Bounds on the magnetization curve of the mixed-spin (1/2, 1) Heisenberg antiferromagnet on the two-sublattice honeycomb lattice

Spins 1/2 (A sites) and 1 (B sites) sit on the infinite honeycomb lattice. Its 2D cell has two sites (A, B), and B(−1,0) is B shifted by (−1,0) cells. Each cell's three bonds are equivalent, with J = 1: A–B, A–B(−1,0), A–B(0,−1).
H = Σ J Sᵢ·Sⱼ − h Σ Sᶻᵢ counts each bond once, with ħ = 1. Bound the ground-state energy per site e at every h ≥ 0, and the field h* at which all spins become polarized.

Decimal bounds and ranges are rounded outwards (lower ends down, upper ends up). Gaps come from the rounded bounds.

Let c be the mean of ⟨S·S⟩ over the bonds, and m that of ⟨Sᶻ⟩, which by site letter is m = (1/2)m(A) + (1/2)m(B). Then e = (3/2)c − hm. A piece with total spin T has Tᶻ ≤ T, so any rising line under its levels, plotted against T, is an operator inequality in Tᶻ. Averaged over the piece's symmetry copies, it holds for these means in any state. S₁, S₂, … are a piece's spins as listed, and a sum of spins shares its letter with its quantum number.

The bond A–B has levels −1, 1/2 at T = 1/2, 3/2, so c ≥ max[−1, (3/2)m(A) + (3/2)m(B) − 7/4].
(a) On the three-arm star {A, B, B(−1,0), B(0,−1)}, K = S₂+S₃+S₄ and T = S₁+K give S₁·K = (1/2)T(T+1) − (1/2)K(K+1) − 3/8. Its lowest level for each T is −1, −3/2, −2, 3/2 at T = 1/2, 3/2, 5/2, 7/2, and Tᶻ averages to m(A) + 3m(B). So
  3c ≥ max[−2, (7/2)m(A) + (21/2)m(B) − 43/4].

Minimizing e under these, with c ≤ 1/2, |m(A)| ≤ 1/2 and |m(B)| ≤ 1, gives a broken line:
h | optimal c | optimal m(A), m(B) | e ≥
0 to 9/2 | −2/3 | −1/6, 8/9 | −1 − (13/36)h
above 9/2 | 1/2 | 1/2, 1 | 3/4 − (3/4)h
As e is concave in h, and its slope is at least −3/4, only the corners need proof, each by a positive combination of the inequalities:
  h = 0: e = (3/2)c ≥ −1
  h = 9/2: e = (3/4)(2c − 3m(A) − 3m(B)) ≥ −21/8

Trial states give upper bounds. In the cone state the spins have azimuth 0° at A, 180° at B in every cell, and one polar angle θ. So e ≤ −(3/4) sin²θ + (3/4) cos²θ − (3/4)h cos θ, which is least at cos θ = (1/4)h, up to 1.
State 1 has A down and the rest up: c = −1/2 and m = 1/4, so e ≤ −3/4 − (1/4)h.
State 2 has all spins up: c = 1/2 and m = 3/4, so e ≤ 3/4 − (3/4)h.

The pieces are added one at a time below. Gaps are relative to 0.750, the size of the trial energy at h = 0. The last column is what the inequalities allow once e is at most the trial energy, before that is rounded.
h | e ≥ from bonds | with (a) | e ≤ | gap | m over its saturated value
0 | −1.500 | −1.000 | −0.750 (state 1) | 33% | ≤ 0.56
1 | −1.750 | −1.362 | −1.000 (state 1) | 48% | ≤ 0.62
2 | −2.000 | −1.723 | −1.250 (state 1) | 63% | 0.16 to 0.74
3 | −2.250 | −2.084 | −1.593 (cone) | 65% | 0.26 to 0.92
4 | −2.500 | −2.445 | −2.250 (state 2) | 26% | 0.41 to 1.00

Above h = 9/2 the lower bound equals the polarized state's energy, so h* ≤ 9/2 = 4.5. The cone is lower than that state up to h = 4. Small tilts εu, with u = 2, −1 on A, B, do better. As Σ(uᵢ − uⱼ)² is 27, they change a cell's energy by ε²/2 times hΣSᵢuᵢ² − ΣJSᵢSⱼ(uᵢ − uⱼ)² = 3h − 27/2, which is negative for h < 9/2. So h* = 9/2 exactly.